Densest packings on the stacked triangular lattice that avoid given separations

The infinite stacked triangular lattice consists of the integer points (x, y, z), with metric R² = x² + xy + y² + 2z². Each site has an occupation n = 0 or 1. Pairs fall into symmetry classes, and no two particles may form a pair of an excluded class.

class | R² | example | pairs per site
1 | 1 | (0,0,0) to (1,0,0) | 3
2 | 2 | (0,0,0) to (0,0,1) | 1
3 | 3 | (0,0,0) to (1,0,1), Δz = ±1 | 6
3′ | 3 | (0,0,0) to (1,1,0), Δz = 0 | 3
4 | 4 | (0,0,0) to (2,0,0) | 3
5 | 5 | (0,0,0) to (1,1,1) | 6
6 | 6 | (0,0,0) to (2,0,1) | 6
7 | 7 | (0,0,0) to (2,1,0) | 6

Bound the greatest density θ of this hard-core gas, over all configurations, when the excluded classes are {1, 2, 3, 3′, 4}, {1, 2, 3, 3′, 4, 5}, {1, 2, 3, 3′, 4, 5, 6} or {1, 2, 3, 3′, 4, 5, 6, 7}.

An inequality that holds in every state of a small cluster can be averaged over all the cluster's symmetry images. That makes it a linear constraint on θ = ⟨n⟩ in any configuration, periodic or not. Below, a, b, c, … are the values on a cluster's sites, in order, and brackets give the classes of their pairs.

Excluding {1, 2, 3, 3′, 4}.
On the pair a (0,0,0), b (1,0,0) [excluded], ⟨(1−a)(1−b)⟩ = 1 − 2θ ≥ 0. Hence θ ≤ 1/2.
On the equilateral triangle a (0,0,0), b (1,0,0), c (0,1,0) [all pairs excluded], only one particle fits, so 1 − 3θ ≥ 0. Hence θ ≤ 1/3.
On a (0,−1,0), b (1,−1,0), c (−1,0,0), d (0,0,0), e (1,0,0), f (−1,1,0), g (0,1,0), k (0,0,1) [all pairs excluded], only one particle fits, so 1 − 8θ ≥ 0. Hence θ ≤ 1/8.
With particles only where 3x + y + 4z ≡ 0 mod 8 (8-site cell, space group Fmmm), θ = 1/8 is attained.

Excluding {1, 2, 3, 3′, 4, 5}.
On a (1,−1,0), b (2,−1,0), c (0,0,0), d (1,0,0), e (2,0,0), f (3,0,0), g (0,1,0), k (1,1,0), l (2,1,0), m (0,2,0), o (1,2,0), p (1,−1,1), r (2,−1,1), s (0,0,1), t (1,0,1), u (2,0,1), v (3,0,1), w (0,1,1), β (1,1,1), γ (2,1,1), ζ (0,2,1), η (1,2,1), add these lines, whose means follow the arrows:
  −(a + b + d + e + g + k + p + r + t + u + w + β) → −12θ
  aβ + bw + gr + kp − (cζ + fη + ms + ov) → 0, in a further class 6, with R² = 6
  af + pv − (cl + sγ) → 0, in a further class 7, with R² = 7
  av + fp − (cγ + ls) → 0, in a further class 9, with R² = 9
Over 107 allowed states the least sum is −1, so 1 − 12θ ≥ 0. Hence θ ≤ 1/12.
With particles only at (0,0,0), with periods (2,0,1), (0,2,−1), (−2,2,1) (12-site cell, space group R-3m), θ = 1/12 is attained.

Excluding {1, 2, 3, 3′, 4, 5, 6}.
On a (1,0,0), b (2,0,0), c (0,1,0), d (1,1,0), e (2,1,0), f (0,2,0), g (1,2,0), k (1,0,1), l (2,0,1), m (0,1,1), o (1,1,1), p (2,1,1), r (0,2,1), s (1,2,1) [all pairs excluded], only one particle fits, so 1 − 14θ ≥ 0. Hence θ ≤ 1/14.
With particles only where 4x − 2y + 7z ≡ 0 mod 14 (14-site cell, space group P6/m), θ = 1/14 is attained.

Excluding {1, 2, 3, 3′, 4, 5, 6, 7}.
On a (1,−1,0), b (2,−1,0), c (0,0,0), d (1,0,0), e (2,0,0), f (3,0,0), g (0,1,0), k (1,1,0), l (2,1,0), m (0,2,0), o (1,2,0), p (1,−1,1), r (2,−1,1), s (0,0,1), t (1,0,1), u (2,0,1), v (3,0,1), w (0,1,1), β (1,1,1), γ (2,1,1), ζ (0,2,1), η (1,2,1), add:
  −(b + c + d + e + g + k + l + o + r + s + t + u + w + β + γ + η) → −16θ
  bη + cγ + cη + ls + or + os − (av + aζ + fp + fζ + mp + mv) → 0, in class 9
Over 49 allowed states the least sum is −1, so 1 − 16θ ≥ 0. Hence θ ≤ 1/16.
With particles only at (0,0,0), with periods (0,0,2), (3,−2,1), (1,2,1) (16-site cell, space group Immm), θ = 1/16 is attained.

excluded classes | sites in the largest cluster that the bound uses | upper bound | packing's density | gap relative to that density
{1, 2, 3, 3′, 4} | 8 | 1/8 | 1/8 | 0
{1, 2, 3, 3′, 4, 5} | 22 | 1/12 | 1/12 | 0
{1, 2, 3, 3′, 4, 5, 6} | 14 | 1/14 | 1/14 | 0
{1, 2, 3, 3′, 4, 5, 6, 7} | 22 | 1/16 | 1/16 | 0